Lowest level of a quantum-well structure with 200 meV barriers

In this cross-section the outer rectangles reach to infinity. The inner columns are 4, 5 and 8 nm wide, and the inner rows, from the top, 5 and 6 nm high.

  1    2    3    4    5
  6    7    8   [9]  10
 11  [12] [13] [14]  15
 16   17  [18]  19   20

Brackets mark the well material, with V = 0 and effective mass m = 0.1. Elsewhere V = 200 meV and m = 0.1. Bound the lowest level E of −∇·c∇ + V in the plane, where c = (38.1/m) meV·nm², and its binding energy below the continuum of the quantum wells. Where is the coarse lower bound's slack?

Bounds, including those on the binding energy, are rounded outwards (lower ones down, upper ones up). Gaps and binding energies come from the printed bounds.

In meV and nm, c = 381.0 throughout. Motion along any one column or row costs at least that line's one-dimensional lowest level ε.

line | well widths | ε ≥
column 1, 6, 11, 16 | no well | 200
column 2, 7, 12, 17 | 6 nm | 47.6
column 3, 8, 13, 18 | unbounded | 0
column 4, 9, 14, 19 | 11 nm | 19.7
column 5, 10, 15, 20 | no well | 200
row 1, 2, 3, 4, 5 | no well | 200
row 6, 7, 8, 9, 10 | 8 nm | 32
row 11, 12, 13, 14, 15 | 17 nm | 9.6
row 16, 17, 18, 19, 20 | 5 nm | 59.9

The outermost lines put the continuum's edge between 59.931 and 59.932. With ε as the potential along the other axis, and c throughout, the adiabatic bound is E ≥ 22.2 by columns and 31.3 by rows. Hard walls around an 8×11 nm rectangle give E ≤ 381.0×185π²/7744 ≤ 89.9, too high to show binding.

Hersch's method gives each shared border its own number p, and adds p∫ψ² over that border to the energy on one side and −p∫ψ² on the other, which changes nothing in total. Each rectangle then separates into intervals with these Robin coefficients at their ends (c∂ψ/∂n + pψ = 0), and E is at least the lowest rectangle's level. The table gives each interval's two coefficients and its ground state, with rounded constants and coordinates measured within the rectangle, and adds up the exact levels, each rounded down.

rectangle | x ends: ground state | y ends: ground state | level ≥
1 | (open, −45): exp(0.118x) | (−245, open): exp(−0.643y) | 200 − 5.4 − 157.6 = 37.0
2 | (45, −115): cosh(0.324x + 0.38) | (−215, open): exp(−0.564y) | 200 − 40.0 − 121.4 = 38.6
3 | (115, −190): cosh(0.500x + 0.70) | (−155, open): exp(−0.407y) | 200 − 95.4 − 63.1 = 41.5
4 | (190, 170): sin(0.265x + 0.49) | (−265, open): exp(−0.696y) | 200 + 26.7 − 184.4 = 42.3
5 | (−170, open): exp(−0.446x) | (−180, open): exp(−0.472y) | 200 − 75.9 − 85.1 = 39.0
6 | (open, −190): exp(0.499x) | (−160, 245): sinh(0.417(5−y) + 0.77) | 200 − 94.8 − 66.4 = 38.8
7 | (190, −15): sin(0.240x + 0.45) | (−265, 215): cosh(0.696(5−y) + 1.1) | 200 + 21.9 − 184.4 = 37.5
8 | (15, −155): cosh(0.417x + 0.095) | (−190, 155): cosh(0.499(5−y) + 1.1) | 200 − 66.4 − 95.1 = 38.5
9 | (155, 260): sin(0.272(8−x) + 0.38) | (−40, 265): sin(0.149(5−y) + 0.21) | 28.1 + 8.4 = 36.5
10 | (−260, open): exp(−0.682x) | (−5, 180): sin(0.216(5−y) + 0.43) | 200 − 177.5 + 17.8 = 40.3
11 | (open, −275): exp(0.722x) | (160, 160): cos(0.311y − 0.93) | 200 − 198.5 + 36.8 = 38.3
12 | (275, −75): sinh(0.0800x + 0.11) | (130, 265): sin(0.324(6−y) + 0.44) | −2.5 + 40.0 = 37.5
13 | (75, −10): cos(0.149x − 0.92) | (70, 190): sin(0.276(6−y) + 0.50) | 8.5 + 28.9 = 37.4
14 | (10, 260): sin(0.182(8−x) + 0.26) | (195, 40): sin(0.252y + 0.46) | 12.5 + 24.1 = 36.6
15 | (−260, open): exp(−0.682x) | (235, 5): sin(0.216y + 0.34) | 200 − 177.5 + 17.7 = 40.2
16 | (open, −190): exp(0.499x) | (open, −160): exp(0.420y) | 200 − 94.8 − 67.2 = 38.0
17 | (190, −210): cosh(0.552x + 1.5) | (open, −130): exp(0.341y) | 200 − 116.1 − 44.4 = 39.5
18 | (210, 150): sin(0.363x + 0.58) | (open, −70): exp(0.184y) | 50.1 − 12.9 = 37.2
19 | (−150, 80): cosh(0.394(8−x) + 0.59) | (open, −195): exp(0.512y) | 200 − 59.2 − 99.9 = 40.9
20 | (−80, open): exp(−0.210x) | (open, −235): exp(0.617y) | 200 − 16.8 − 145.0 = 38.2

Hence E ≥ 36.5, set by rectangle 9. Subdividing tightens this. Each row below uses the optimal p on its grid for the lower bound, and Rayleigh–Ritz with piecewise biquadratic functions for the upper one. Those end in exponential tails.

parts per inner side | per open side | numbers p | lower | upper | gap/binding | time
1 | 1 | 31 | 37.14 | 40.62 | 17% | 7 ms
2 | 2 | 142 | 38.29 | 39.13 | 4.0% | 30 ms
4 | 4 | 604 | 38.77 | 38.99 | 1.0% | 70 ms
8 | 8 | 2488 | 38.922 | 38.979 | 0.27% | 0.4 s
16 | 17 | 10676 | 38.963 | 38.978 | 0.072% | 1.8 s

It binds by 20.953 to 20.969 meV (the table divides by the first), where the adiabatic bound allows 28.7 and the certificate 23.5.

With undivided rectangles, the best p makes all 20 levels equal, and their Lagrange multipliers act as probabilities. On the best trial state the 20 inequalities have a total slack of 38.978 − 37.14 ≈ 1.8. The shares, uncertified, are:

rectangle | multiplier | trial probability | slack
14 | 37.7% | 39.8% | 29.3%
13 | 25.4% | 25.4% | 21.1%
9 | 17.5% | 17.1% | 8.9%
18 | 10.2% | 7.8% | 6.0%
12 | 4.4% | 4.3% | 1.3%
19 | 1.5% | 1.8% | 19.4%
8 | 1.3% | 1.7% | 9.4%
17 | 0.7% | 0.7% | 2.8%
7 | 0.1% | 0.2% | 0.7%
the other eleven together | 1.2% | 1.2% | 1.1%